Barta bounds for the 3pσ level of ClH¹⁷⁺ at R = 0.8

An electron in ℝ³ has H = −½Δ − 17/r_A − 1/r_B in atomic units, with A and B fixed 0.8 apart. With ξ = (r_A+r_B)/0.8 and η = (r_B−r_A)/0.8, 3pσ is f(ξ)g(η), where f has one node and g has one node. We enclose its energy E without any integral.

Bounds are rounded outwards (lower ones down, upper ones up). Gaps come from the printed bounds.

For E = −(25/8)p², 2r_Ar_B(H−E) acts on fg as the sum of
X = −(ξ²−1)∂² − 2ξ∂ + p²(ξ²−1) − 14.4ξ and Y = −(1−η²)∂² + 2η∂ + p²(1−η²) − 12.8η.
X's second eigenvalue α and Y's second β grow with p and cancel at 3pσ, so α + β ≥ 0 at some p proves E ≥ −(25/8)p². Barta's inequality, applied between the nodes, keeps them within the ranges of Xf/f and Yg/g for trial functions with the right numbers of nodes. These ratios have poles unless Xf and Yg vanish at the nodes.

From below, take p = 2.3435, t = (ξ−1)/(ξ+1) in [0,1), and f = (ξ+1)^(2.0724) e^(−2.3435ξ)h(t). Then Xf/f has the term (4.687×3.0724 − 14.4)ξ ≥ 0.0003388, and the rest is −11.7857 − 4.2948t − [t(1−t)²h″ + (1 − 7.2292t − 3.1448t²)h′]/h. Put h = (t−0.13339)exp(∫v dt) with v = ℓ + (t−0.13339)(−0.0094), where ℓ ≈ 0.1011 has the least degree that makes Xf vanish at 0.13339. That makes the rest
−4.3913 − 0.0054t + 0.0182t² − 0.0158t³ + 0.0021t⁴ − (9×10⁻⁵)t⁵,
whose turning and end values are −4.3913 at t = 0, −4.3918 at 0.20, −4.3911 at 0.68 and −4.3923 at 1. Adding the ξ term's 0.0003388, α ≥ −4.392.
Put g = (η−0.8315)exp(∫v dη) with v = ℓ + (η−0.8315)(−0.2471 + 0.1127η), where ℓ ≈ 2.6944 has the least degree that makes Yg vanish at 0.8315. Then Yg/g = 5.4920 − 12.8η − 5.4920η² − (1−η²)(8.0682 − 1.7512η + 0.7698η² − 0.0768η³ + 0.0127η⁴) + 2η(2.8998 − 0.3408η + 0.1127η²) − (−6.9749 − 5.1633η + 0.4942η² − 0.2254η³), the last bracket coming from differentiating the factor (η−0.8315). That is
4.3988 − 0.0859η + 0.6306η² − 1.2236η³ + 0.7571η⁴ − 0.0768η⁵ + 0.0127η⁶,
whose turning and end values are 7.1853 at η = −1, 4.3953 at 0.09, 4.4060 at 0.45, 4.3954 at 0.81 and 4.4129 at 1. So β ≥ 4.395, α + β ≥ 0.003, and E ≥ −(25/8)(2.3435)² ≥ −17.163. Here and below, coefficients are shown rounded, but each step and value uses the exact ones.

From above, take p = 2.31, and f = (ξ+1)^(2.11) e^(−2.31ξ)h(t). Then Xf/f has the term (4.62×3.11 − 14.4)ξ ≤ −0.0318, and the rest is −11.858 − 4.452t − [t(1−t)²h″ + (1 − 7.02t − 3.22t²)h′]/h. Put h = (t−0.137)exp(∫v dt) with v = ℓ + (t−0.137)(−0.01), where ℓ ≈ 0.109 has the least degree that makes Xf vanish at 0.137. That makes the rest
−4.669 − 0.027t + 0.033t² − 0.019t³ + 0.002t⁴ − 0.0001t⁵,
which runs from −4.669 at t = 0 to −4.679 at 1. Adding the ξ term's −0.0318, α ≤ −4.70.
Put g = (η−0.83)exp(∫v dη) with v = ℓ + (η−0.83)(−0.51 + 0.58η), where ℓ ≈ 2.668 has the least degree that makes Yg vanish at 0.83. Then Yg/g = 5.336 − 12.8η − 5.336η² − (1−η²)(8.564 − 4.969η + 4.569η² − 1.150η³ + 0.336η⁴) + 2η(3.091 − 0.991η + 0.58η²) − (−7.449 − 4.176η + 1.02η² − 1.16η³)
= 4.220 + 2.528η − 4.343η² − 1.499η³ + 4.232η⁴ − 1.150η⁵ + 0.336η⁶,
whose turning and end values are 4.568 at η = −1, 2.066 at −0.66, 4.579 at 0.29, 4.135 at 0.83 and 4.324 at 1. So β ≤ 4.58, α + β ≤ −0.12, and E ≤ −(25/8)(2.31)² ≤ −16.67.

At p = 2.3435, α's floor −4.392 becomes −8.44 with the node 0.13339 at 0.12339, −5.30 with the node 0.13339 at 0.14339 and −4.395 without the coefficient −0.0094. At p = 2.3435, β's floor 4.395 becomes 0.30 with the node 0.8315 at 0.7815, −2.97 with the node 0.8315 at 0.8815, 4.05 without the coefficient −0.2471 and 4.29 without the coefficient 0.1127. Without (ξ+1)^(2.0724), Xf/f would fall like −9.713ξ and give no bound.

Tuning p, the nodes and the polynomials in the two exponents, of the listed degrees in t and η, gives these bounds on E. It starts from a fit to the finite-difference results below. The slack is how far the floors lie under α and β at the true p.
degrees | lower | upper | gap/(−E) | slack under α, β | time
1, 1 | −17.5 | −13.0 | 26% | 0.003, 0.3 | 70 ms
1, 2 | −17.3 | −16.0 | 7.6% | 0.003, 0.06 | 60 ms
2, 3 | −17.16 | −16.91 | 1.5% | 0.0003, 0.02 | 70 ms
2, 4 | −17.141 | −17.065 | 0.44% | 0.0003, 0.007 | 70 ms
3, 5 | −17.136 | −17.115 | 0.12% | <10⁻⁶, 0.003 | 80 ms
4, 7 | −17.1333 | −17.1303 | 0.018% | <10⁻⁶, 0.0006 | 0.1 s
5, 9 | −17.13279 | −17.13224 | 0.0032% | <10⁻⁶, 0.0002 | 0.2 s

Finite differences, uncertified, give E ≈ −17.1326 and α = −β ≈ −4.411, with f vanishing at t ≈ 0.134 and g vanishing at η ≈ 0.832.